A ground-state bootstrap for a spin-½ chain of period two with XZZ, YXY, ZZ and XZ terms

Each cell n ∈ ℤ has two spins ½, with Pauli matrices (Xₙ, Yₙ, Zₙ) and (X′ₙ, Y′ₙ, Z′ₙ), and

H = Σₙ [X′ₙZₙ₊₁Z′ₙ₊₁ − 0.25 Y′ₙXₙ₊₁Y′ₙ₊₁ − 1.5 Z′ₙZₙ₊₁ + 0.25 XₙZ′ₙ].

Without a trial state, bound ⟨X′ₙZₙ₊₁Z′ₙ₊₁⟩ and the energy per cell, e, in every translation-invariant ground state.

Bounds are rounded outwards (lower ones down, upper ones up). Widths and percentages come from the printed bounds.

A ground state is stationary and no local operator A can lower its energy, so ⟨[H, A]⟩ = 0 and ⟨A†[H, A]⟩ ≥ 0. For example,

[H, Xₙ] = 2i(−1.5Z′ₙ₋₁Yₙ + X′ₙ₋₁YₙZ′ₙ),
[H, Zₙ] = 2i(−0.25YₙZ′ₙ + 0.25Y′ₙ₋₁YₙY′ₙ),
[H, X′ₙ] = 2i(0.25XₙY′ₙ − 1.5Y′ₙZₙ₊₁ + X′ₙ₋₁ZₙY′ₙ + 0.25Y′ₙ₋₁XₙZ′ₙ + 0.25Z′ₙXₙ₊₁Y′ₙ₊₁),
[H, Z′ₙ] = 2i(−0.25Y′ₙ₋₁XₙX′ₙ − 0.25X′ₙXₙ₊₁Y′ₙ₊₁ − Y′ₙZₙ₊₁Z′ₙ₊₁).

A semidefinite program over locally translation-invariant density matrices on four spins (ordered 1, 1′, 2, …) gives only ⟨X′ₙZₙ₊₁Z′ₙ₊₁⟩ ≤ 1. Each line adds one equation, or the real part of one inequality, rescaled and with its strings translated to the origin. It was picked for its gain and brevity, from up to 12 violated ones tried at that step. Its value at the previous optimum and the program's new bound follow. Any last steps that gained almost nothing are left out.
- A = Z′₁: ⟨2X′₁Z₂Z′₂ − Y′₁X₂Y′₂⟩ ≤ 0 (was 2.00), and now ⟨X′ₙZₙ₊₁Z′ₙ₊₁⟩ ≤ 0.448.

Starting afresh from e ≤ 2.028:
- A = Y₁: ⟨X₁Z′₁ − 6Z′₁Z₂ + 4X′₁Z₂Z′₂ − Y′₁X₂Y′₂⟩ ≤ 0 (was 8.11), and now e ≤ 0.001.
No short condition was found that clearly improves ⟨X′ₙZₙ₊₁Z′ₙ₊₁⟩ ≥ −1.

The state may be averaged over complex conjugation and over the Pauli strings that commute with H, which settles many equations. With the remaining ones that fit the window (for single strings A within it), and the inequalities of all A on k adjacent spins, the bounds are as follows. Widths are those of e, relative to the estimate |e| ≈ 1.80604 from the trial state below.

spins | k | equations | ⟨X′ₙZₙ₊₁Z′ₙ₊₁⟩ | e | width / |e| | time
4 | 1 | 7 | −1 to 0.448 | −2.028 to 0.001 | 112% | 0.1 s
5 | 2 | 30 | −0.619 to 0.002 | −1.940 to −1.520 | 23% | 1 s

A matrix-product state of bond dimension 32 has ⟨X′ₙZₙ₊₁Z′ₙ₊₁⟩ = −0.4214 and proves e ≤ −1.80604. On five spins:

conditions | ⟨X′ₙZₙ₊₁Z′ₙ₊₁⟩
equations only | −0.995 to 0.995
equations, k = 1 | −0.994 to 0.414
equations, k = 2 | −0.619 to 0.002
e ≤ −1.80604 only | −0.820 to −0.258
equations, k = 2, e ≤ −1.80604 | −0.619 to −0.280

On five spins positivity alone gives e ≥ −1.940, and commutators add nothing to these digits. Without a trial state, the best bounds are −0.619 ≤ ⟨X′ₙZₙ₊₁Z′ₙ₊₁⟩ ≤ 0.002 and −1.940 ≤ e ≤ −1.520. They come from the first table's row for five spins. The programs' certificates are not printed.